The vertical singlet–triplet gap of CCS, by partitioning

CCS is linear, in the order C–C′–S along z. It has C–C′ = 1.32 Å and C′–S = 1.58 Å. Ĥ is the Coulomb Hamiltonian of 14 electrons (14 more are frozen) in 10 orbitals: 6σ² 7σ² 8σ² 2π⁴ 9σ² 3π² of Hartree–Fock (ROHF) in cc-pVDZ, and the lowest 2 of the 4 virtual combinations closest to the STO-3G space. Its rounded integrals define a finite-basis problem, not the continuum one. Energies are in mEh, with totals counted from E(ROHF) = −473.114 Eh. The spin-averaged Fock levels are 6σ −1129 (44% on C′), 7σ −984 (40% on C′), 8σ −643 (72% on S), 2π −494 (59% on S), 9σ −482 (89% on C), 3π −209 (49% on C) and 4π 276 (47% on C). Percentages are uncertified weights of orbitals on atoms and, below, of vectors in excitations i → a of the ROHF determinant (only the largest are listed). The active orbitals are then relaxed to minimize the mean energy of the two states below (CASSCF), and keep their names.

Bound G = E(triplet) − E(singlet) between the lowest states of each spin in these orbitals (labels in C₂v), from growing sets of perturbatively selected configurations. Bounds are rounded outwards. Widths are taken from the printed bounds; other table entries, intermediate steps and diagnostics use unrounded values.

As an exception, the bounds on G come from the printed bounds on the two energies. The Ritz bound U is rounded up.

Each set starts from the heaviest configuration in its spin's lowest state, as found by an untimed diagonalization. The kept configurations give a Ritz bound U, with residual r. Replacing Ĥ's block among the others by anything smaller gives a lower bound, as a small Schur complement. Two choices are a flat floor q, and a scaled diagonal U + κ(D − U), with D each configuration's mean energy. The best q and κ are found from that whole block, and proved by Cholesky factorizations. For small r, the scaled bound is usually about U − e₂/κ, where e₂ = Σr²/(D − U) is the second-order correction.

The singlet (1308 ¹A₁ states) starts from another filling of 3π². Left outside is a state that is 84% other fillings of 3π², too low for a useful κ. With a residual norm of 283.83 and q = −59, the flat bound is −7.28 − √(51.72² + 283.83²) ≈ −295.8.
kept | ms | U | ‖r‖ | q | flat bound | e₂ | κ | scaled bound | state that limits κ
1 | 530 | 44.5 | 284 | −59 | −295.8 | – | – | – | 84% other fillings of 3π²
6 | 980 | 3.1 | 237 | 140 | −220.7 | 60.7 | 0.26 | −171.1 | 52% 9σ² → 3π²
24 | 820 | −36.4 | 155 | 158 | −192.6 | 20.5 | 0.33 | −145.2 | 36% 9σ² → 3π²
87 | 720 | −55.1 | 85.6 | 348 | −104.7 | 4.50 | 0.51 | −79.6 | 12% 8σ 2π 9σ → 3π 4π²
244 | 800 | −59.4 | 52.7 | 392 | −176.9 | 1.52 | 0.54 | −66.3 | 12% 8σ² 2π → 3π 4π²
591 | 1500 | −61.53 | 25.6 | 994 | −62.36 | 0.274 | 0.60 | −62.11 | 20% 8σ² 2π³ → 3π 4π⁴
With 244 kept, the scaled bound is 4.5 under the uncertified −61.842, and the flat one 120. Plain U − e₂ is no bound: with 6 kept it gives −57.6, above that −61.842.

The triplet (1746 ³A₂ states) starts from ROHF's occupations. Its largest second-order terms are 20.1 (2π → 4π), 14.9 (2π² → 4π²) and 11.8 (3π² → 4π²). With a residual norm of 258.12 and q = 31, the flat bound is 17.31 − √(13.69² + 258.12²) ≈ −241.2.
kept | ms | U | ‖r‖ | q | flat bound | e₂ | κ | scaled bound | state that limits κ
1 | 2300 | 3.7 | 258 | 31 | −241.2 | 90.9 | 0.10 | −216.9 | 85% 2π → 3π
6 | 2400 | −19.2 | 228 | 41 | −264.2 | 59.9 | 0.21 | −193.6 | 83% 2π → 3π
28 | 2000 | −48.6 | 167 | 159 | −175.3 | 28.2 | 0.47 | −110.5 | 66% 3π → 4π
108 | 1600 | −73.7 | 81.2 | 330 | −94.4 | 4.44 | 0.56 | −82.6 | 11% 8σ 2π 9σ → 3π 4π²
310 | 2000 | −77.4 | 44.3 | 368 | −83.0 | 1.01 | 0.58 | −79.4 | 15% 8σ² 2π² → 3π 4π³
787 | 4000 | −78.39 | 21.4 | 379 | −175.19 | 0.192 | 0.64 | −78.72 | 16% 8σ² 2π² → 3π 4π³
With 310 kept, the scaled bound is 0.79 under the uncertified −78.606, and the flat one 4.4. Plain U − e₂ is no bound: with 28 kept it gives −76.8, above that −78.606. Ignoring the signs outside the kept 310, as Gershgorin's discs do, would cut κ from 0.58 to −0.52.

Factorizations show that no other symmetry of either spin in this space falls below its bound. Row by row, with the better lower bound, G lies in [−261.4, 299.5], [−196.7, 151.9], [−74.1, 96.6], [−27.5, 5.9], [−20.0, −11.1] and [−17.19, −16.28]. The last is [−0.468, −0.443] eV, with a width of 5.4% of the uncertified |G| = 16.76 mEh. In this space the triplet is lower, as row 5 is the first to show.

Varying C′–S, with new orbitals and about 45% kept:
C′–S | singlet | energy | triplet | energy | G
1.40 Å | ¹A₁, 89% other fillings of 3π² | [−18.61, −18.43] | ³A₂, 90% ROHF's occupations | [−40.42, −40.23] | [−21.99, −21.62]
1.58 Å | ¹A₁, 85% other fillings of 3π² | [−62.11, −61.53] | ³A₂, 88% ROHF's occupations | [−78.72, −78.39] | [−17.19, −16.28]
1.80 Å | ¹A₁, 77% other fillings of 3π² | [−44.7, −36.7] | ³A₂, 80% ROHF's occupations | [−48.96, −48.47] | [−12.26, −3.77]

So G rises at each step from 1.40 Å to 1.80 Å.